Magnetization steps of spins 5/2 on a centred wheel with 6 spokes

All 7 sites have spin s = 5/2. H = Σ J Sᵢ·Sⱼ over 12 bonds:
J = 1 on 1–2, 1–6, 1–7, 2–3, 2–7, 3–4, 3–7, 4–5, 4–7, 5–6, 5–7, 6–7
Bound the lowest energy E(S) of each total spin. With M the total Sᶻ, which M are provably the ground state's in H − hM?

Bounds on E(S) are rounded outwards (lower ones down, upper ones up). Gaps, steps and percentages come from the printed numbers.

The polarized state has E(35/2) = 12×6.25 = 75. A magnon Σ uᵢS⁻ᵢ lowers this by ε if εuᵢ = Σⱼ J sⱼ(uᵢ − uⱼ). Here Σⱼ J sⱼ is 7.5 on {1…6} and 15 on {7}, which leads to ε(ε − 5)²(ε − 10)²(ε − 25/2)(ε − 35/2) = 0. The largest ε is 17.5. With each spin split into 2s spins 1/2, magnons are bosons whose hard cores and SᶻSᶻ repulsion (J > 0) only raise the energy, so E(35/2 − k) ≥ 75 − 17.5k, and ε is the saturation field. A mode with this ε has u = 1 on {1…6} and −6 on {7}.

For S = 25/2, split H − (687/62)M into solvable pieces and their symmetry images, whose minima add up to a lower bound. S(A) sums the spins on the sites A, and a ⊗ b → c gives the sizes of two spins and of their sum. M′ is a piece's own M:
  (39/62) S₁·S₂ − (195/62)M′ is least at 5/2 ⊗ 5/2 → 4: (39/62)×(5/4) − (195/62)×4 = −2925/248; likewise S₁·S₆, S₂·S₃, S₃·S₄, S₄·S₅ and S₅·S₆
  (2/31) S₇·S(1,2,3,5) − (17/31)M′ is least at 5/2 ⊗ 10 → 15/2: (2/31)×(−55/2) − (17/31)×(15/2) = −365/62 [6 images]
  (23/124) S(1,2,7)² − (161/124)M′ is least at spin 5/2: (23/124)×(35/4) − (161/124)×(5/2) = −805/496; likewise S(1,6,7)², S(2,3,7)², S(3,4,7)², S(4,5,7)² and S(5,6,7)²
Bonds in several pieces get their full J: 39/62 + 23/62 = 1 on 1–2; 2×23/62 + 4×2/31 = 1 on 1–7 (and bonds equivalent by symmetry). The pieces' fields total 2×195/62 + 2×161/124 + 4×17/31 = 687/62 on 1…6; 6×161/124 + 6×17/31 = 687/62 on 7. Subtract the squares' s(s+1) terms, 7245/248. The sum is −6×2925/248 − 6×365/62 − 6×805/496 − 7245/248 = −17985/124, so at M = S, E(S) ≥ −17985/124 + (687/62)S.

A moment bound minimizes ⟨H⟩ requiring only ⟨O†O⟩ ≥ 0 for spin polynomials O of a given degree (at degree 3, scalars and vectors on connected sites), and that S² acts as S(S+1) in the moments used. From degree 2 it also uses two facts about a sector's lowest state: ⟨[H, Sᵢ·Sⱼ×Sₖ]⟩ = 0, and ⟨[O, [H, O]]⟩ ≥ 0 for O = Σ c Sᵢ·Sⱼ. At S = 25/2 the sizes are 4 (<0.1 s), 34 (<0.1 s) and 155 (0.3 s) moments. Certified bounds on E(S), with the pieces retuned for each S:
S | multiplets | magnons ≥ | pieces ≥ | degree 1 ≥ | degree 2 ≥ | degree 3 ≥ | trial ≤
33/2 | 6 | 57.50 | 55.22 | 34.99 | 57.49 | 57.49 | 57.50
31/2 | 21 | 40.00 | 36.91 | 18.49 | 40.99 | 40.99 | 41.01
29/2 | 56 | 22.50 | 20.26 | 2.99 | 25.49 | 25.49 | 25.51
27/2 | 126 | 5.00 | 5.59 | −6.88 | 10.99 | 10.99 | 11.01
25/2 | 252 | −12.50 | −6.54 | −14.90 | −2.51 | −2.51 | −2.49
23/2 | 455 | −30.00 | −15.00 | −22.24 | −10.16 | −10.01 | −9.99
21/2 | 750 | −47.50 | −22.50 | −28.92 | −17.14 | −16.91 | −16.89
19/2 | 1140 | −65.00 | −30.00 | −34.94 | −23.46 | −23.18 | −23.15
17/2 | 1610 | −82.50 | −36.00 | −40.28 | −29.10 | −28.80 | −28.77
15/2 | 2121 | −100.00 | −42.00 | −44.96 | −34.07 | −33.76 | −33.73
13/2 | 2604 | −117.50 | −46.50 | −48.97 | −38.36 | −38.07 | −38.03
11/2 | 2975 | −135.00 | −51.00 | −52.32 | −41.99 | −41.71 | −41.68
9/2 | 3150 | −152.50 | −55.50 | −54.99 | −44.93 | −44.69 | −44.65
7/2 | 3060 | −170.00 | −58.50 | −57.00 | −47.19 | −46.99 | −46.95
5/2 | 2666 | −187.50 | −60.75 | −58.34 | −48.78 | −48.61 | −48.58
3/2 | 1974 | −205.00 | −60.75 | −59.00 | −49.69 | −49.55 | −49.52
1/2 | 1050 | −222.50 | −60.75 | −58.94 | −49.91 | −49.91 | −49.78
At S = 1/2 the degree 3 minimization didn't converge, so the previous column's bound is repeated.

Relative to the spectrum's width, about 75 + 49.78 = 124.78, the worst gaps to the trial energies are 138% for magnons (at S = 1/2), 9.8% for pieces (at S = 5/2), 18% for degree 1 (at S = 29/2), 0.27% for degree 2 (at S = 15/2) and 0.10% for degree 3 (at S = 1/2).

M = S is lowest wherever its trial energy − hS is below the lower bound − hS′ of every other spin S′. That proves these steps below saturation:
  M = 1/2 between h = 0 and −49.55 + 49.78 = 0.23
  M = 3/2 between h = −49.52 + 49.91 = 0.39 and −48.61 + 49.52 = 0.91
  M = 5/2 between h = −48.58 + 49.55 = 0.97 and −46.99 + 48.58 = 1.59
  M = 7/2 between h = −46.95 + 48.61 = 1.66 and −44.69 + 46.95 = 2.26
  M = 9/2 between h = −44.65 + 46.99 = 2.34 and −41.71 + 44.65 = 2.94
  M = 11/2 between h = −41.68 + 44.69 = 3.01 and −38.07 + 41.68 = 3.61
  M = 13/2 between h = −38.03 + 41.71 = 3.68 and −33.76 + 38.03 = 4.27
  M = 15/2 between h = −33.73 + 38.07 = 4.34 and −28.8 + 33.73 = 4.93
  M = 17/2 between h = −28.77 + 33.76 = 4.99 and −23.18 + 28.77 = 5.59
  M = 19/2 between h = −23.15 + 28.8 = 5.65 and −16.91 + 23.15 = 6.24
  M = 21/2 between h = −16.89 + 23.18 = 6.29 and −10.01 + 16.89 = 6.88
  M = 23/2 between h = −9.99 + 16.91 = 6.92 and −2.51 + 9.99 = 7.48
  M = 25/2 between h = −2.49 + 10.01 = 7.52 and 10.99 + 2.49 = 13.48
  M = 27/2 between h = 11.01 + 2.51 = 13.52 and 25.49 − 11.01 = 14.48
  M = 29/2 between h = 25.51 − 10.99 = 14.52 and 40.99 − 25.51 = 15.48
  M = 31/2 between h = 41.01 − 25.49 = 15.52 and 57.5 − 41.01 = 16.49
  M = 33/2 between h = 57.5 − 40.99 = 16.51 and 75 − 57.5 = 17.5
The widest of these, at 5/7 of the full M, spans 34% of the saturation field.